Bose–Hubbard model on the zigzag chain at filling 1

Each site of the infinite zigzag chain (short bonds join i to i + 1, and long bonds i to i + 2) holds any number of bosons, n = b†b. A site has 2 short bonds and 2 long bonds.
H = −Σ_short K_ij − ½ Σ_long K_ij + Σ u_i, with K_ij = b_i†b_j + h.c. and u = (3/2)n(n − 1).
Bound e, the lowest energy per site at mean density ⟨n⟩ = 1.

Bounds and percentage ranges are rounded outwards (lower ends down, upper ends up). Gaps and other percentages come from the printed numbers.

Anderson's bound writes H as a sum of overlapping cluster Hamiltonians h, each at least its lowest level. A chemical potential handles the density: replacing u by v = u + 0.3n shifts e by 0.3. Each h conserves N = Σ n, so small N can be diagonalized (levels at or near the minimum are rounded down, to certified floors). For the tail of large N, h is bounded by a sum of one-site floors, since ±K_ij ≤ n_i + n_j.
A short bond has h = −K₁₂ + (1/3)(v₁ + v₂). On |1, 1⟩, |2, 0⟩ (symmetrized) it is [0.2, −2; −2, 1.2]. For N = 0…4 the lowest levels are 0, −0.9, −1.3616, −1.346, −0.847. For whole n the floor is 0.5n² − 1.4n ≥ n − 2.8 on each end, so h ≥ N − 5.6, which is at least −0.6 from N = 5 on.
A long bond has 1/2 times the h of a short bond.
So e ≥ −0.3 − 1.3616 − 0.6808 ≥ −2.343.

For the star of bonds around a site, let h be 0.59u + 0.28n at the centre, plus the mean of 0.29u + 0.39n − K over its 2 short neighbours, plus the mean of 0.12u + 0.24n − 0.5K over its 2 long neighbours. For N = 0…8 the lowest levels are 0, −0.563, −0.872, −1.049, −1.133, −1.1417, −1.08, −0.951, −0.756, and none is below −0.496 from there to N = 11. For whole n the floor is 0.885n² − 2.105n ≥ 0.3n − 1.52 on the centre, 0.2175n² − 0.5225n ≥ 0.3n − 0.775 on each of 2 tips and 0.09n² − 0.22n ≥ 0.3n − 0.75 on each of 2 tips, so h ≥ 0.3N − 4.57, which is at least −0.97 from N = 12 on. The stars add up to H with u replaced by u + 0.91n, so e ≥ −0.91 − 1.1417 ≥ −2.052.

Trial states bound e from above. The best Gutzwiller product of one-site states that was found has probabilities P(0), P(1), … ≈ 0.262, 0.506, 0.202, 0.028, 0.002, <0.001, … with |⟨b⟩| = 0.96. From its unrounded amplitudes, on-site energy 0.8854 and hopping −2.766 give e ≤ −1.880. Products of clusters of 2 sites, holding 1/2 of the short bonds, give −1.897. Matrix-product states of bond dimension 2, 4, 8 and 12 give −1.956, −1.969, −1.970 and −1.970.

In the table, a cluster's bonds first have equal weights within a class, each with its share of its ends. Then each u, n and bond gets its own weight. The chemical potential is optimized for every entry. Sectors up to the listed N (lower for a row's smaller clusters) are certified one by one, on symmetric states, which hold the lowest level by Perron–Frobenius. A double star is a bond and every bond that touches it. A star's rim is the bonds among its tips. 'With all neighbours' adds every adjacent site, and all bonds among them. Gaps from the reweighted bounds to −1.970 are relative to T = 2.78, the size of the hopping energy in the matrix-product state.
clusters | sites | N ≤ | states in the largest sector | e ≥ (equal) | e ≥ (reweighted) | gap | seconds
bonds | 2, 2 | 24 | 13 | −2.343 | −2.343 | 13% | 0.1
triangles | 3 | 8 | 25 | −2.172 | −2.172 | 7.3% | 0.04
two triangles on one bond | 4 | 10 | 146 | −2.097 | −2.094 | 4.5% | 0.1
stars | 5 | 13 | 756 | −2.056 | −2.052 | 2.9% | 0.3
stars with their rims | 5 | 13 | 1204 | −2.059 | −2.051 | 2.9% | 0.5
6 consecutive sites | 6 | 15 | 7752 | −2.038 | −2.028 | 2.1% | 2
double stars | 6, 7 | 17 | 50556 | −2.027 | −2.014 | 1.6% | 21
triangles with all neighbours | 7 | 17 | 50556 | −2.025 | −2.013 | 1.5% | 20
bonds with all neighbours | 6, 7 | 17 | 50556 | −2.031 | −2.014 | 1.6% | 16

Once averaged over the lattice's symmetries, a state has the same ⟨n⟩, ⟨u⟩ and ⟨K⟩ throughout each class, and reweighting exploits that. The optimum of the equally weighted triangles with all neighbours has these uncertified averages:
part | averages | its best share of the class's u or K
α: 2 sites of degree 4 | ⟨n⟩ = 1.00, ⟨u⟩ = 0.798 | 0.52
β: 1 site of degree 4 | ⟨n⟩ = 1.00, ⟨u⟩ = 0.795 | 0.26
γ: 2 sites of degree 3 | ⟨n⟩ = 1.00, ⟨u⟩ = 0.787 | 0.17
δ: 2 sites of degree 2 | ⟨n⟩ = 1.00, ⟨u⟩ = 0.733 | 0.05
2 short bonds α–β | ⟨K⟩ = 1.87 | 0.59
1 long bond α–α | ⟨K⟩ = 1.82 | 0.34
2 short bonds α–γ | ⟨K⟩ = 1.89 | 0.36
2 long bonds α–δ | ⟨K⟩ = 1.86 | 0.35
2 long bonds β–γ | ⟨K⟩ = 1.84 | 0.31
2 short bonds γ–δ | ⟨K⟩ = 1.90 | 0.05
After reweighting, ⟨u⟩ = 0.793 on sites, ⟨K⟩ = 1.88 on short bonds and ⟨K⟩ = 1.85 on long bonds. Leaving the weights of n, of u or of the bonds unoptimized gives −2.014, −2.024 or −2.024. With all weights free, also making equivalent sites agree on every P(n) up to n = 4 adds nothing visible. At the reweighted optimum (−2.013) the 7-site cluster has N = 7, and P(n) ≈ 0.242, 0.536, 0.201, 0.020, 0.001, <0.001, … on a site of degree 4, against 0.247, 0.529, 0.201, 0.022, 0.001, <0.001, … in the matrix-product state. Thus −2.013 ≤ e ≤ −1.970, and the Gutzwiller bound is too high by 3.2% to 4.8% of T.

With the hopping scaled by s, using reweighted 6 consecutive sites:
s | e ≥ | Gutzwiller e ≤ | its largest |⟨b⟩|
1/4 | −0.158 | −0.062 | 0.67
1/2 | −0.683 | −0.566 | 0.89
3/4 | −1.336 | −1.201 | 0.94
5/4 | −2.739 | −2.580 | 0.97
3/2 | −3.460 | −3.293 | 0.98
2 | −4.919 | −4.740 | 0.99
As e is concave in s, the true hopping energy at s = 1 is at least (−4.919 + 1.97)/1 = −2.949 and at most (−1.97 + 0.683)/0.5 = −2.574.